Zero-point energy of ²³Na³²S from local energies

The ²Π state of ²³Na³²S, not rotating and with electron spin ignored, is modelled in cm⁻¹ on the whole line by

H = −1.525 d²/dx² + V, V = 17950y² − 1500y³ + 2700y⁴, y = 1 − e⁻ˣ < 1.

Here x = 1.1(r − 2.487) for a bond length r in Å, and the reduced mass 13.373 u gives the kinetic coefficient K = 1.525. V was fitted to CCSD(T)/def2-TZVPP energies from 2.19 to 2.99 Å (rms error 2 cm⁻¹ about its unrounded minimum) and made to keep a single well outside that range; the rounded numbers define H.

Enclose the lowest eigenvalue E₀, and test the spectroscopic formulas for ²³Na³²S against it. All claims are about this model, not about experiment.

Bounds, including any figure marked "at least", are rounded outwards (lower ones down, upper ones up). Slacks and percentages come from the printed numbers.

Expanding, V = 17950(x² − 1.084x³ + 0.8591x⁴ + …). Perturbation theory then gives levels Y₀₀ + ωₑ(v + ½) − ωₑxₑ(v + ½)², with ωₑ = 2√(1.525·17950) = 330.90029, ωₑxₑ = 1.39204 and Dunham's constant Y₀₀ = 0.09962.

A Morse curve D(y − η)² has levels (2v + 1)√(KD)(1 − η) − K(v + ½)². With D = 17741.6 and η = 0, V minus that curve is about 208.4y² − 1500y³ + 2700y⁴, which is at least 0 (lowest at y = 0.000). So

E₀ ≥ √(1.525·17741.6) − 1.525/4 ≥ 164.10.

For A = d/dx + W(y), H = K A†A + U with U = V − KW² + K(1 − y)dW/dy, so E₀ ≥ min U. A linear W repeats the Morse comparison. A term wy² in W would cancel the −1500y³ at w ≈ −4.53, and keeps U bounded below for |w| < √(2700/1.525) = 42.1. Take

W = −0.5416 + 108.58y − 4.5y²,
U ≈ 165.137 + 0.05163y − 22.87y² − 9.739y³ + 2669y⁴.

U has minima 165.087 at y = −0.065 and 165.089 at y = 0.066, so E₀ ≥ 165.08. That removes 89% of the Morse bound's slack. It is still 0.12 under the best upper bound below, 165.2006750. In an uncertified grid solution the discarded K⟨A†A⟩ accounts for 0.00022 cm⁻¹, and the rest is the mean of U above the bound.

From above, take φ = exp(−108.14x − 108.7e⁻ˣ). Integrating by parts, 217.4⟨yⁿ⁺¹⟩ = (1.12 − n)⟨yⁿ⟩ + n⟨yⁿ⁻¹⟩, so ⟨y⟩ = 0.005152, ⟨y²⟩ = 0.004602660, ⟨y³⟩ = 2.876×10⁻⁵ and ⟨y⁴⟩ = 6.3265×10⁻⁵. The kinetic energy is 1.525·108.14/2, and

E₀ ≤ ⟨H⟩ ≈ 82.45675 + 82.61774 − 0.04315 + 0.17082, at most 165.2022.

The local energy Hφ/φ ≈ 165.289 + 19.89y − 68.93y² − 1500y³ + 2700y⁴ has variance σ² = 1.5911. Also V ≥ 17800(y − 0.0005)² − 1, which puts E₁ above 489.5. Temple's inequality, E₀ ≥ ⟨H⟩ − σ²/(E₁ − ⟨H⟩), then lowers ⟨H⟩ by 1.5911/(489.5 − 165.2022) ≈ 0.00491, to E₀ ≥ 165.1972.

Now multiply φ by a polynomial F(y). Any positive ψ gives Barta's bound E₀ ≥ min Hψ/ψ, which is the factorization with W = −ψ′/ψ; a linear program chooses F for it. Temple's bound uses the F of lowest energy (Ritz's). Each slack is the distance below 165.2006750, relative to the anharmonic shift |E₀ − ωₑ/2| = 0.249.

degree ≤ | Barta | slack | Temple | slack | Ritz (upper) | time
0 | 134.10 | 12500% | 165.1972 | 1.4% | 165.2022 | 100 ms
2 | 163.54 | 667% | 165.1974 | 1.3% | 165.2022 | 400 ms
4 | 165.104 | 39% | 165.2006730 | 0.00080% | 165.2006754 | 500 ms
6 | 165.20003 | 0.26% | 165.2006749 | 4.0×10⁻⁵% | 165.2006750 | 1.3 s
8 | 165.200634 | 0.016% | 165.2006749 | 4.0×10⁻⁵% | 165.2006750 | 1.6 s

Barta's certificate for degree ≤ 4 is F = 1 − 0.0186y + 0.05y² + 1.53y³ + 0.81y⁴. Its local energy dips to 2017 at y = −1.258, 165.1048 at y = −0.062 and 165.1065 at y = 0.063, while φ has an rms width of 0.068 in y. Sturm's theorem shows that neither F nor (H − 165.104)(Fφ)/φ has a root with y ≤ 1.

Barta's bound passes Temple's for φ alone at degree 6. For ²³Na³²S the best enclosure is 165.2006749 ≤ E₀ ≤ 165.2006750 cm⁻¹. Hence ωₑ/2 = 165.450 is too high by at least 0.24, ωₑ/2 − ωₑxₑ/4 = 165.1021 is too low by at least 0.098 and ωₑ/2 − ωₑxₑ/4 + Y₀₀ = 165.20176 is too high by at least 0.0010.

Gaps and ratios use the printed bounds unless stated. Intermediate decimals and uncertified values are each rounded from full precision, but the tested formulas use the printed constants. The final lower bound is the table's at degree 6, and the worked certificates are lower rungs.